A lower bound worked in full for H₂PF, (4e, 4o)

The model geometry is Cs, with these bond lengths in Å: P–F 1.62; each P–H 1.44. Angles: H1–P–H2 91°, H1–P–F 98°. H is the Coulomb Hamiltonian of 4 electrons in the 4 natural orbitals of a ¹A′ CASSCF/cc-pVDZ solution, with 11 inner orbitals (9 a′, 2 a″) kept full.

Orbitals (Cs labels; main atomic weights):
1 (a′): σ(P–H); P 3p 46%, H 1s 46%
2 (a″): σ(P–H); H 1s 54%, P 3p 43%
3 (a″): σ*(P–H); P 3p 49%, H 1s 44%
4 (a′): σ*(P–H); H 1s 49%, P 3p 30%

With E_pq = Σ_σ a†_pσ a_qσ, and leaving out the constant energy of the nuclei and inner orbitals, H = Σ h_pq E_pq + ½ Σ (pq|rs)(E_pq E_rs − δ_qr E_ps). The integrals below, rounded to whole millihartrees (mEh), define this finite model, whose lower bounds say nothing about the continuum. Those not related to them by permutation symmetry are zero.
h₁₁ = −1839, h₂₂ = −1721, h₃₃ = −1101, h₄₄ = −1142, h₁₄ = −59, h₂₃ = 23
(11|11) = 475, (22|22) = 445, (33|33) = 450, (44|44) = 506, (11|22) = 441, (11|33) = 424, (11|44) = 475, (22|33) = 433, (22|44) = 449, (33|44) = 448
(12|12) = 128, (13|13) = 55, (14|14) = 91, (23|23) = 91, (24|24) = 73, (34|34) = 122
(11|14) = 14, (11|23) = −31, (12|13) = −58, (12|24) = −68, (12|34) = 115, (13|24) = 61, (13|34) = −66, (14|22) = −12, (14|23) = 71, (14|33) = −12, (14|44) = 2, (22|23) = −21, (23|33) = −9, (23|44) = −42, (24|34) = −77

Enclose its lowest singlet energy E by a trial state and a certificate short enough to check.

Energy bounds are rounded outwards (lower ones down, upper ones up), and floors on eigenvalues and the certificate's constant are rounded down. Gaps come from the printed energies.

The determinant Φ with occupations |2200⟩ has E₀ = 2h₁₁ + 2h₂₂ + (11|11) + (22|22) + 4(11|22) − 2(12|12) = −4692. These orthogonal functions have its spin:
E₃₂²Φ/2, with coupling to Φ (23|23) = 91, lies −2h₂₂ + 2h₃₃ − (22|22) + (33|33) − 4(11|22) + 4(11|33) + 2(12|12) − 2(13|13) = 1323 above it
E₄₁²Φ/2, with coupling to Φ (14|14) = 91, lies −2h₁₁ + 2h₄₄ − (11|11) + (44|44) − 4(11|22) + 4(22|44) + 2(12|12) − 2(24|24) = 1567 above it
E₃₂E₄₁Φ, with squared norm 4 and coupling to Φ −2(13|24) + 4(14|23) = 162
E₄₂²Φ/2, with coupling to Φ (24|24) = 73
E₃₁²Φ/2, with coupling to Φ (13|13) = 55
On Φ and these, H − E₀ has the lower triangle [0; 91, 1323; 91, 0, 1567; 162, 54, 54, 6208; 73, 122, 128, −352, 1429; 55, 128, 122, −352, 0, 1493]. The coefficients 1, −0.06, −0.05, −0.03, −0.05, −0.03 give E ≤ −4692 − 20.2907/1.0131 ≤ −4712.02. Full CI, which is numerically exact, gives E ≤ −4723.081, so the correlation energy E₀ − E is 31.081 mEh.

On 4 electrons, H is a sum over pairs of K = (h + h′)/3 + v, where h and h′ act on the pair's two electrons and v is their repulsion. A singlet has on average 3 singlet and 3 triplet pairs. Each costs at least K's lowest eigenvalue for its spin (the D condition). The normalized pair 11 has 2×(−1839)/3 + 475 = −751.0, and 12 has (−1839 − 1721)/3 + 441 ± 128. Here are K's blocks, as rounded lower triangles, each with a floor on its eigenvalues that was proved by exact elimination.
Singlet 11, 14, 22, 23, 33, 44: [−751.0; −8.0, −427.7; 128.0, −96.2, −702.3; −82.0, 176.0, −18.9, −416.7; 55.0, −93.3, 91.0, −1.9, −284.0; 91.0, −25.0, 73.0, −108.9, 122.0, −255.3] ≥ −877.4
Singlet 12, 13, 24, 34: [−617.7; −81.3, −501.0; −99.7, 186.0, −432.3; 132.0, −97.7, −111.3, −177.7] ≥ −675.5
Triplet 12, 13, 24, 34: [−873.7; 34.7, −611.0; −36.3, 44.0, −578.3; −10.0, −34.3, 42.7, −421.7] ≥ −884.0
Triplet 14, 23: [−609.7; 54.0, −598.7] ≥ −658.5
So E ≥ −3×877.4 − 3×884.0 = −5284.2, a gap of 1805% of the correlation energy.

Holes give the Q condition. The full shell has the Fock elements F₁₁ = −1839 + 475 + 2×441 − 128 + 2×424 − 55 + 2×475 − 91 = 1042, F₂₂ = −1721 + 445 + 2×441 − 128 + 2×433 − 91 + 2×449 − 73 = 1078, F₃₃ = −1101 + 450 + 2×424 − 55 + 2×433 − 91 + 2×448 − 122 = 1691, F₄₄ = −1142 + 506 + 2×475 − 91 + 2×449 − 73 + 2×448 − 122 = 1822, F₁₄ = 43 and F₂₃ = −18, and the energy tr(h + F) = −170. Its 4 holes have −F for h and the same repulsion, and form 3 singlet and 3 triplet pairs.
Singlet 11, 14, 22, 23, 33, 44: [−219.7; −0.5, −388.7; 128.0, −96.2, −273.7; −82.0, 176.0, −21.2, −399.0; 55.0, −93.3, 91.0, −4.2, −677.3; 91.0, −17.4, 73.0, −108.9, 122.0, −708.7] ≥ −846.7
Singlet 12, 13, 24, 34: [−137.7; −83.0, −432.0; −94.3, 186.0, −444.7; 132.0, −92.3, −113.0, −601.0] ≥ −671.9
Triplet 12, 13, 24, 34: [−393.7; 33.0, −542.0; −41.7, 44.0, −590.7; −10.0, −39.7, 41.0, −845.0] ≥ −858.3
Triplet 14, 23: [−570.7; 54.0, −581.0] ≥ −630.1
So E ≥ −170 − 3×846.7 − 3×858.3 = −5285.0, a gap of 1808%.

Subtracting squares first does better. Let γ_pq = ⟨E_pq⟩ and Γ_pq,rs = Σ_στ ⟨a†_pσ a†_qτ a_sτ a_rσ⟩ = Γ_qp,sr = Γ_rs,pq in a real state, so that ⟨H⟩ = Σ h_pq γ_pq + ½ Σ (pr|qs) Γ_pq,rs. ‖B‖² is ⟨B†B⟩ summed over any spin components, P†_pq = a†_p↑a†_q↓ + a†_q↑a†_p↓ (one term if p = q), and σ_pq = a†_p σ a_q with Pauli's matrices.
s₁ = ‖P†₁₂ − 0.62P†₁₃ − 0.58P†₂₄ + 0.1P†₃₄‖² = 3.4616 − 1.3844γ₁₁ − 1.3364γ₂₂ − 0.3944γ₃₃ − 0.3464γ₄₄ + 1.284γ₁₄ + 1.356γ₂₃ + Γ₁₂,₁₂ + Γ₁₂,₂₁ + 0.3844Γ₁₃,₁₃ + 0.3844Γ₁₃,₃₁ + 0.3364Γ₂₄,₂₄ + 0.3364Γ₂₄,₄₂ + 0.01Γ₃₄,₃₄ + 0.01Γ₃₄,₄₃ − 1.24Γ₁₂,₁₃ − 1.16Γ₁₂,₂₄ − 1.24Γ₁₂,₃₁ + 0.2Γ₁₂,₃₄ − 1.16Γ₁₂,₄₂ + 0.2Γ₁₂,₄₃ + 0.7192Γ₁₃,₂₄ − 0.124Γ₁₃,₃₄ + 0.7192Γ₁₃,₄₂ − 0.124Γ₁₃,₄₃ − 0.116Γ₂₄,₃₄ − 0.116Γ₂₄,₄₃
s₂ = ‖P†₂₂ + 0.92P†₁₁ + 0.13P†₄₄ + 0.11P†₃₃‖² = 1.8754 − 0.8464γ₁₁ − γ₂₂ − 0.0121γ₃₃ − 0.0169γ₄₄ + 0.4232Γ₁₁,₁₁ + 0.5Γ₂₂,₂₂ + 0.00605Γ₃₃,₃₃ + 0.00845Γ₄₄,₄₄ + 0.92Γ₁₁,₂₂ + 0.1012Γ₁₁,₃₃ + 0.1196Γ₁₁,₄₄ + 0.11Γ₂₂,₃₃ + 0.13Γ₂₂,₄₄ + 0.0143Γ₃₃,₄₄
s₃ = ‖P†₁₄ − 0.72P†₂₂ + 0.69P†₂₃ − 0.07P†₃₃‖² = 3.4755 − γ₁₁ − 0.9945γ₂₂ − 0.481γ₃₃ − γ₄₄ + 1.0902γ₂₃ + Γ₁₄,₁₄ + Γ₁₄,₄₁ + 0.2592Γ₂₂,₂₂ + 0.4761Γ₂₃,₂₃ + 0.4761Γ₂₃,₃₂ + 0.00245Γ₃₃,₃₃ − 1.44Γ₁₄,₂₂ + 1.38Γ₁₄,₂₃ + 1.38Γ₁₄,₃₂ − 0.14Γ₁₄,₃₃ − 0.9936Γ₂₂,₂₃ + 0.0504Γ₂₂,₃₃ − 0.0966Γ₂₃,₃₃
s₄ = ‖P†₁₃ + 0.82P†₁₂ + 0.35P†₂₄ + 0.07P†₃₄‖² = 3.5996 − 1.6724γ₁₁ − 0.7949γ₂₂ − 1.0049γ₃₃ − 0.1274γ₄₄ − 0.714γ₁₄ − 1.689γ₂₃ + 0.6724Γ₁₂,₁₂ + 0.6724Γ₁₂,₂₁ + Γ₁₃,₁₃ + Γ₁₃,₃₁ + 0.1225Γ₂₄,₂₄ + 0.1225Γ₂₄,₄₂ + 0.0049Γ₃₄,₃₄ + 0.0049Γ₃₄,₄₃ + 1.64Γ₁₂,₁₃ + 0.574Γ₁₂,₂₄ + 1.64Γ₁₂,₃₁ + 0.1148Γ₁₂,₃₄ + 0.574Γ₁₂,₄₂ + 0.1148Γ₁₂,₄₃ + 0.7Γ₁₃,₂₄ + 0.14Γ₁₃,₃₄ + 0.7Γ₁₃,₄₂ + 0.14Γ₁₃,₄₃ + 0.049Γ₂₄,₃₄ + 0.049Γ₂₄,₄₃
s₅ = ‖P†₂₃ − 0.86P†₁₁ + 0.78P†₁₄ − 0.09P†₄₄‖² = 3.9645 − 1.348γ₁₁ − γ₂₂ − γ₃₃ − 0.6165γ₄₄ + 1.482γ₁₄ + 0.3698Γ₁₁,₁₁ + 0.6084Γ₁₄,₁₄ + 0.6084Γ₁₄,₄₁ + Γ₂₃,₂₃ + Γ₂₃,₃₂ + 0.00405Γ₄₄,₄₄ − 1.3416Γ₁₁,₁₄ − 1.72Γ₁₁,₂₃ + 0.0774Γ₁₁,₄₄ + 1.56Γ₁₄,₂₃ + 1.56Γ₁₄,₃₂ − 0.1404Γ₁₄,₄₄ − 0.18Γ₂₃,₄₄
s₆ = ‖σ₁₄ + 0.89σ₂₃ − 0.12σ₃₂ − 0.12σ₄₁‖² = 0.0432γ₁₁ + 0.0432γ₂₂ + 2.3763γ₃₃ + 3γ₄₄ − 2.0288Γ₁₄,₁₄ − 1.0144Γ₁₄,₄₁ − 1.613Γ₂₃,₂₃ − 0.8065Γ₂₃,₃₂ + 0.72Γ₁₁,₄₄ + 0.9072Γ₁₂,₃₄ + 0.4536Γ₁₂,₄₃ − 3.6176Γ₁₃,₂₄ − 1.8088Γ₁₃,₄₂ + 0.6408Γ₂₂,₃₃
s₇ = ‖σ₂₄ + 0.98σ₁₃ − 0.1σ₄₂ − 0.08σ₃₁‖² = 0.0192γ₁₁ + 0.03γ₂₂ + 2.8812γ₃₃ + 3γ₄₄ − 1.9336Γ₁₃,₁₃ − 0.9668Γ₁₃,₃₁ − 2.02Γ₂₄,₂₄ − 1.01Γ₂₄,₄₂ + 0.4704Γ₁₁,₃₃ + 0.356Γ₁₂,₃₄ + 0.712Γ₁₂,₄₃ − 3.952Γ₁₄,₂₃ − 1.976Γ₁₄,₃₂ + 0.6Γ₂₂,₄₄
s₈ = ‖E₂₃ + 0.86E₁₄ + 0.14E₃₂ + 0.14E₄₁‖² = 0.0196γ₁₁ + 0.0196γ₂₂ + γ₃₃ + 0.7396γ₄₄ + 0.7592Γ₁₄,₄₁ + 1.0196Γ₂₃,₃₂ + 0.2408Γ₁₁,₄₄ + 0.5208Γ₁₂,₄₃ + 1.7592Γ₁₃,₄₂ + 0.28Γ₂₂,₃₃
s₉ = ‖P†₁₄ − 0.63P†₂₃ + 0.17P†₁₁‖² = 2.8227 − 1.0289γ₁₁ − 0.3969γ₂₂ − 0.3969γ₃₃ − γ₄₄ − 0.34γ₁₄ + 0.01445Γ₁₁,₁₁ + Γ₁₄,₁₄ + Γ₁₄,₄₁ + 0.3969Γ₂₃,₂₃ + 0.3969Γ₂₃,₃₂ + 0.34Γ₁₁,₁₄ − 0.2142Γ₁₁,₂₃ − 1.26Γ₁₄,₂₃ − 1.26Γ₁₄,₃₂
s₁₀ = ‖E₂₄ + 0.83E₁₃ + 0.08E₄₂ + 0.05E₃₁‖² = 0.0025γ₁₁ + 0.0064γ₂₂ + 0.6889γ₃₃ + γ₄₄ + 0.6914Γ₁₃,₃₁ + 1.0064Γ₂₄,₄₂ + 0.083Γ₁₁,₃₃ + 0.2328Γ₁₂,₃₄ + 1.668Γ₁₄,₃₂ + 0.16Γ₂₂,₄₄

In ⟨H⟩ − 121.5s₁ − 137s₂ − 84s₃ − 27s₄ − 57s₅ − 42.1s₆ − 36.7s₇ − 87s₈ − 15.8s₉ − 84s₁₀, these coefficients change:
constant: −3.4616×121.5 − 1.8754×137 − 3.4755×84 − 3.5996×27 − 3.9645×57 − 2.8227×15.8 ≥ −1337.23
γ₁₁: −1839 + 1.3844×121.5 + 0.8464×137 + 84 + 1.6724×27 + 1.348×57 − 0.0432×42.1 − 0.0192×36.7 − 0.0196×87 + 1.0289×15.8 − 0.0025×84 ≈ −1337.03
γ₂₂: −1721 + 1.3364×121.5 + 137 + 0.9945×84 + 0.7949×27 + 57 − 0.0432×42.1 − 0.03×36.7 − 0.0196×87 + 0.3969×15.8 − 0.0064×84 ≈ −1258.52
γ₃₃: −1101 + 0.3944×121.5 + 0.0121×137 + 0.481×84 + 1.0049×27 + 57 − 2.3763×42.1 − 2.8812×36.7 − 87 + 0.3969×15.8 − 0.6889×84 ≈ −1271.27
γ₄₄: −1142 + 0.3464×121.5 + 0.0169×137 + 84 + 0.1274×27 + 0.6165×57 − 3×42.1 − 3×36.7 − 0.7396×87 + 15.8 − 84 ≈ −1343.96
γ₁₄: −118 − 1.284×121.5 + 0.714×27 − 1.482×57 + 0.34×15.8 = −333.83
γ₂₃: 46 − 1.356×121.5 − 1.0902×84 + 1.689×27 ≈ −164.73
Γ₁₁,₁₁: 237.5 − 0.4232×137 − 0.3698×57 − 0.01445×15.8 ≈ 158.21
Γ₁₂,₁₂: 441 − 121.5 − 0.6724×27 ≈ 301.35
Γ₁₂,₂₁: 128 − 121.5 − 0.6724×27 ≈ −11.65
Γ₁₃,₁₃: 424 − 0.3844×121.5 − 27 + 1.9336×36.7 ≈ 421.26
Γ₁₃,₃₁: 55 − 0.3844×121.5 − 27 + 0.9668×36.7 − 0.6914×84 ≈ −41.3
Γ₁₄,₁₄: 475 − 84 − 0.6084×57 + 2.0288×42.1 − 15.8 ≈ 425.93
Γ₁₄,₄₁: 91 − 84 − 0.6084×57 + 1.0144×42.1 − 0.7592×87 − 15.8 ≈ −66.82
Γ₂₂,₂₂: 222.5 − 0.5×137 − 0.2592×84 ≈ 132.23
Γ₂₃,₂₃: 433 − 0.4761×84 − 57 + 1.613×42.1 − 0.3969×15.8 ≈ 397.64
Γ₂₃,₃₂: 91 − 0.4761×84 − 57 + 0.8065×42.1 − 1.0196×87 − 0.3969×15.8 ≈ −67.01
Γ₂₄,₂₄: 449 − 0.3364×121.5 − 0.1225×27 + 2.02×36.7 ≈ 478.95
Γ₂₄,₄₂: 73 − 0.3364×121.5 − 0.1225×27 + 1.01×36.7 − 1.0064×84 ≈ −18.65
Γ₃₃,₃₃: 225 − 0.00605×137 − 0.00245×84 ≈ 223.97
Γ₃₄,₃₄: 448 − 0.01×121.5 − 0.0049×27 ≈ 446.65
Γ₃₄,₄₃: 122 − 0.01×121.5 − 0.0049×27 ≈ 120.65
Γ₄₄,₄₄: 253 − 0.00845×137 − 0.00405×57 ≈ 251.61
Γ₁₁,₁₄: 28 + 1.3416×57 − 0.34×15.8 ≈ 99.1
Γ₁₁,₂₂: 128 − 0.92×137 = 1.96
Γ₁₁,₂₃: −116 + 1.72×57 + 0.2142×15.8 ≈ −14.58
Γ₁₁,₃₃: 55 − 0.1012×137 − 0.4704×36.7 − 0.083×84 ≈ 16.9
Γ₁₁,₄₄: 91 − 0.1196×137 − 0.0774×57 − 0.72×42.1 − 0.2408×87 ≈ 18.94
Γ₁₂,₁₃: −62 + 1.24×121.5 − 1.64×27 = 44.38
Γ₁₂,₂₄: −136 + 1.16×121.5 − 0.574×27 ≈ −10.56
Γ₁₂,₃₁: −116 + 1.24×121.5 − 1.64×27 = −9.62
Γ₁₂,₃₄: 122 − 0.2×121.5 − 0.1148×27 − 0.9072×42.1 − 0.356×36.7 − 0.2328×84 ≈ 23.79
Γ₁₂,₄₂: −24 + 1.16×121.5 − 0.574×27 ≈ 101.44
Γ₁₂,₄₃: 142 − 0.2×121.5 − 0.1148×27 − 0.4536×42.1 − 0.712×36.7 − 0.5208×87 ≈ 24.06
Γ₁₃,₂₄: 230 − 0.7192×121.5 − 0.7×27 + 3.6176×42.1 ≈ 276.02
Γ₁₃,₃₄: −132 + 0.124×121.5 − 0.14×27 ≈ −120.71
Γ₁₃,₄₂: 142 − 0.7192×121.5 − 0.7×27 + 1.8088×42.1 − 1.7592×87 ≈ −41.18
Γ₁₃,₄₃: −24 + 0.124×121.5 − 0.14×27 ≈ −12.71
Γ₁₄,₂₂: −136 + 1.44×84 = −15.04
Γ₁₄,₂₃: 230 − 1.38×84 − 1.56×57 + 3.952×36.7 + 1.26×15.8 ≈ 190.11
Γ₁₄,₃₂: 122 − 1.38×84 − 1.56×57 + 1.976×36.7 + 1.26×15.8 − 1.668×84 ≈ −130.52
Γ₁₄,₃₃: −132 + 0.14×84 = −120.24
Γ₁₄,₄₄: 4 + 0.1404×57 ≈ 12
Γ₂₂,₂₃: −42 + 0.9936×84 ≈ 41.46
Γ₂₂,₃₃: 91 − 0.11×137 − 0.0504×84 − 0.6408×42.1 − 0.28×87 ≈ 20.36
Γ₂₂,₄₄: 73 − 0.13×137 − 0.6×36.7 − 0.16×84 = 19.73
Γ₂₃,₃₃: −18 + 0.0966×84 ≈ −9.89
Γ₂₃,₄₄: −154 + 0.18×57 = −143.74
Γ₂₄,₃₄: −84 + 0.116×121.5 − 0.049×27 ≈ −71.23
Γ₂₄,₄₃: −154 + 0.116×121.5 − 0.049×27 ≈ −141.23
Γ₃₃,₄₄: 122 − 0.0143×137 ≈ 120.04
Sharing each, unrounded, among its equal moments gives new integrals, and a new K.
Singlet 11, 14, 22, 23, 33, 44: [−574.92; −8.61, −534.55; 1.96, −10.63, −574.56; −10.31, 29.79, −9.51, −512.63; 16.90, −85.02, 20.36, −45.82, −399.58; 18.94, −70.20, 19.73, −101.64, 120.04, −392.75] ≥ −577.67
Singlet 12, 13, 24, 34: [−575.49; −10.07, −489.47; −10.20, 117.42, −407.19; 23.93, −122.35, −133.68, −304.44] ≥ −577.63
Triplet 12, 13, 24, 34: [−552.18; −0.45, −406.87; −0.36, 158.60, −369.89; −0.14, 1.64, 7.55, −545.74] ≥ −552.21
Triplet 14, 23: [−400.91; 160.32, −378.60] ≥ −550.47
So E ≥ −1337.23 − 3×577.67 − 3×552.21 = −4726.87, a gap of 12%, and with the short trial state −4726.87 ≤ E ≤ −4712.02.

What each square buys, with the weights optimized afresh each time:
square | E ≥ with those up to it | E ≥ with all but it
s₁ | −5006 | −4978
s₂ | −4828.2 | −4971
s₃ | −4790.0 | −4779.1
s₄ | −4771.0 | −4752.5
s₅ | −4752.2 | −4756.0
s₆ | −4745.8 | −4741.0
s₇ | −4737.9 | −4736.0
s₈ | −4729.4 | −4737.3
s₉ | −4728.3 | −4728.5
s₁₀ | −4726.1 | −4728.3

A semidefinite program over all squares of aa, a†a† and a†a (DQG) certifies −4723.909 (a gap of 2.7%, in 0.02 s). Adding T1 and T2′, the sums of two squares of cubic operators whose three-electron terms cancel, gives −4723.082 (exact but for rounding).